Forces and potentials from energy bounds for ¹A₁, ³T₂ and ¹T₂ in H₅³⁺ (centred tetrahedron, R = 2 bohr)

Two electrons move in the continuum around fixed nuclei: H(2), H(3), H(4) and H(5) form a regular tetrahedron, at a distance R from H(1) at its centre, where R = 2. In atomic units Ĥ = h₁ + h₂ + 1/r₁₂, with h = −∇²/2 − 1/r_H(1) − 1/r_H(2) − 1/r_H(3) − 1/r_H(4) − 1/r_H(5). Energies omit the nuclear repulsion, 4·1/2 + 6·1/3.266 ≈ 3.837. The point group is Td, with H(1) at (0, 0, 0) and H(2) at (1.15, 1.15, 1.15) and the others placed by symmetry. In each of the sectors ¹A₁ (totally symmetric), ³T₂ (transforming like z) and ¹T₂, the levels are E₀ ≤ E₁ ≤ …, with each multiplet counted once. What does an enclosure of E₀ prove about the exact state?

Bounds are rounded outwards (lower ones and ρ down, upper ones up), and the factor 2λ + 2c − s is rounded up. Relative widths come from the printed numbers.

Certified lower bounds on the levels of h include −2.4767 (1a₁), −1.8253 (1t₂), −1.4647 (2a₁), −1.2226 (2t₂) and −0.9313 (3t₂). Their sums bound the levels of Ĥ, as the repulsion is positive. Bazley's projection, 1/r₁₂ ≥ (Q r₁₂ Q)⁻¹ with Q spanned by the pairs of 36 orbitals, restores part of it:

sector | some low configurations without repulsion | Bazley's E₀ ≥ | Bazley's E₁ ≥
¹A₁ | (1a₁)² −4.9534, 1a₁ 2a₁ −3.9414, (1t₂)² −3.6506 | −4.3483 | −3.4428
³T₂ | 1a₁ 1t₂ −4.3020, 1a₁ 2t₂ −3.6993, 1a₁ 3t₂ −3.4080 | −3.9012 | −3.3364
¹T₂ | 1a₁ 1t₂ −4.3020, 1a₁ 2t₂ −3.6993, (1t₂)² −3.6506 | −3.8004 | −3.3409

A normalized ψ of K correlated Gaussians has λ = ⟨Ĥ⟩ and r = (Ĥ − λ)ψ. Even with half its kinetic energy, h is certified to stay above −3.2. So with T the electrons' kinetic energy and any s > 0, Ĥ + c ≥ (T + s)/2 for c = 6.4 + s/2. Given ρ ≤ E₁ and μ ≥ ⟨r|(Ĥ + c)⁻¹|r⟩, the weighted Temple inequality bounds λ − E₀ by ε = μ(ρ + c)/(ρ − λ). Where Bazley's bound on E₀ is closer, ε is the distance to that. The part χ of ψ orthogonal to the exact state lies above ρ and has ⟨χ|Ĥ − E₀|χ⟩ ≤ ε, so ‖χ‖² ≤ b = ε/(ρ − λ) and ⟨χ|T|χ⟩ ≤ τ = 2ε + (2λ + 2c − s)b. By hydrogen's inequality ⟨χ|1/r|χ⟩ ≤ ‖χ‖‖∇χ‖, its 1/r₁₂ is at most √(bτ), and its Σ1/r over both electrons twice that. For an operator A ≥ 0, √⟨A⟩ obeys the triangle inequality, so the exact mean lies between the two values (√⟨ψ|A|ψ⟩ ± √⟨χ|A|χ⟩)², once the larger is divided by 1 − b. Each step is rounded outwards, with μ covering the rounding of λ, and each ± has one more unit in its last digit for the rounding of the root before it. Each Σ1/r is averaged over equivalent centres.

¹A₁ has ρ = −3.443, s = 1 and c = 6.9. Some smaller bases give:

K | λ | μ | ε | b | τ | √(T in ψ) ± √τ | exact T
8 | −4.3278 | 0.00847 | 0.0205 | 0.0232 | 0.138 | 1.047 ± 0.373 | [0.4, 2.1]
16 | −4.33078 | 0.00155 | 0.00604 | 0.00681 | 0.0403 | 1.049 ± 0.202 | [0.71, 1.58]
32 | −4.331311 | 0.000195 | 0.000759 | 0.000855 | 0.00506 | 1.0494 ± 0.0713 | [0.95, 1.26]

At K = 64 (82 s), λ = −4.3313798 and μ = 1.64×10⁻⁵. Rounding up, ε = 0.0000639, b = 0.0000639/0.8883798 = 7.20×10⁻⁵, τ = 2·0.0000639 + 4.14·7.20×10⁻⁵ = 0.000426 and √(bτ) = 0.000176.

A | mean in ψ | its root ± √(bound in χ) | exact mean | relative width
T | 1.10143 | 1.0495 ± 0.0208 | [1.058, 1.146] | 8.0%
1/r₁₂ | 0.54404 | 0.7376 ± 0.0134 | [0.524, 0.565] | 7.5%
Σ1/r_H(1) | 1.87977 | 1.3710 ± 0.0189 | [1.82, 1.94] | 6.4%
Σ1/r_H(2) | 1.02427 | 1.0121 ± 0.0189 | [0.986, 1.064] | 7.6%

³T₂ has ρ = −3.337, s = 1 and c = 6.9. Some smaller bases give:

K | λ | μ | ε | b | τ | √(T in ψ) ± √τ | exact T
16 | −3.8958 | 0.00260 | 0.0054 | 0.00967 | 0.0593 | 1.182 ± 0.245 | [0.8, 2.1]
32 | −3.89681 | 0.000399 | 0.00254 | 0.00454 | 0.0279 | 1.183 ± 0.169 | [1.02, 1.84]
64 | −3.896951 | 5.32×10⁻⁵ | 0.000339 | 0.000606 | 0.00372 | 1.1828 ± 0.0611 | [1.25, 1.55]

At K = 128 (110 s), λ = −3.8969689 and μ = 7.24×10⁻⁶. Rounding up, ε = 0.0000461, b = 0.0000461/0.5599689 = 8.24×10⁻⁵, τ = 2·0.0000461 + 5.01·8.24×10⁻⁵ = 0.000506 and √(bτ) = 0.000205.

A | mean in ψ | its root ± √(bound in χ) | exact mean | relative width
T | 1.39903 | 1.1828 ± 0.0226 | [1.34, 1.46] | 8.6%
1/r₁₂ | 0.38609 | 0.6214 ± 0.0145 | [0.368, 0.405] | 9.6%
Σ1/r_H(1) | 1.53317 | 1.2382 ± 0.0204 | [1.48, 1.59] | 7.2%
Σ1/r_H(2) | 1.03723 | 1.0184 ± 0.0204 | [0.996, 1.080] | 8.1%

¹T₂ has ρ = −3.341, s = 1 and c = 6.9. Some smaller bases give:

K | λ | μ | ε | b | τ | √(T in ψ) ± √τ | exact T
16 | −3.7848 | 0.00506 | 0.0156 | 0.0352 | 0.216 | 1.199 ± 0.466 | [0.5, 2.9]
32 | −3.78668 | 0.000801 | 0.00640 | 0.0144 | 0.0882 | 1.200 ± 0.298 | [0.8, 2.3]
64 | −3.786957 | 0.000113 | 0.000902 | 0.00203 | 0.0125 | 1.200 ± 0.113 | [1.18, 1.73]

At K = 128 (110 s), λ = −3.786996 and μ = 1.31×10⁻⁵. Rounding up, ε = 0.000105, b = 0.000105/0.445996 = 0.000236, τ = 2·0.000105 + 5.23·0.000236 = 0.00145 and √(bτ) = 0.000585.

A | mean in ψ | its root ± √(bound in χ) | exact mean | relative width
T | 1.43982 | 1.1999 ± 0.0382 | [1.34, 1.54] | 14%
1/r₁₂ | 0.45267 | 0.6728 ± 0.0243 | [0.420, 0.487] | 15%
Σ1/r_H(1) | 1.55817 | 1.2483 ± 0.0344 | [1.47, 1.65] | 12%
Σ1/r_H(2) | 1.03033 | 1.0151 ± 0.0344 | [0.96, 1.11] | 15%

The total energy E is E₀ ∈ [λ − ε, λ] plus the centres' own [3.8371, 3.8372]. The virial theorem gives the force on a uniform stretch, −R dE/dR = E + ⟨T⟩:

state | E | E + ⟨T⟩ | dE/dR | the frame tends to
¹A₁ | [−0.4944, −0.4941] | [0.5636, 0.6519] | [−0.326, −0.281] | expand
³T₂ | [−0.0600, −0.0597] | [1.2800, 1.4003] | [−0.701, −0.640] | expand
¹T₂ | [0.0499, 0.0503] | [1.3899, 1.5903] | [−0.80, −0.69] | expand

The exact means are ordered (with overlapping ones in braces) as follows.
T: ¹A₁ < {³T₂, ¹T₂}
1/r₁₂: ³T₂ < ¹T₂ < ¹A₁
Σ1/r_H(1): {¹T₂, ³T₂} < ¹A₁
Σ1/r_H(2): {¹T₂, ¹A₁, ³T₂}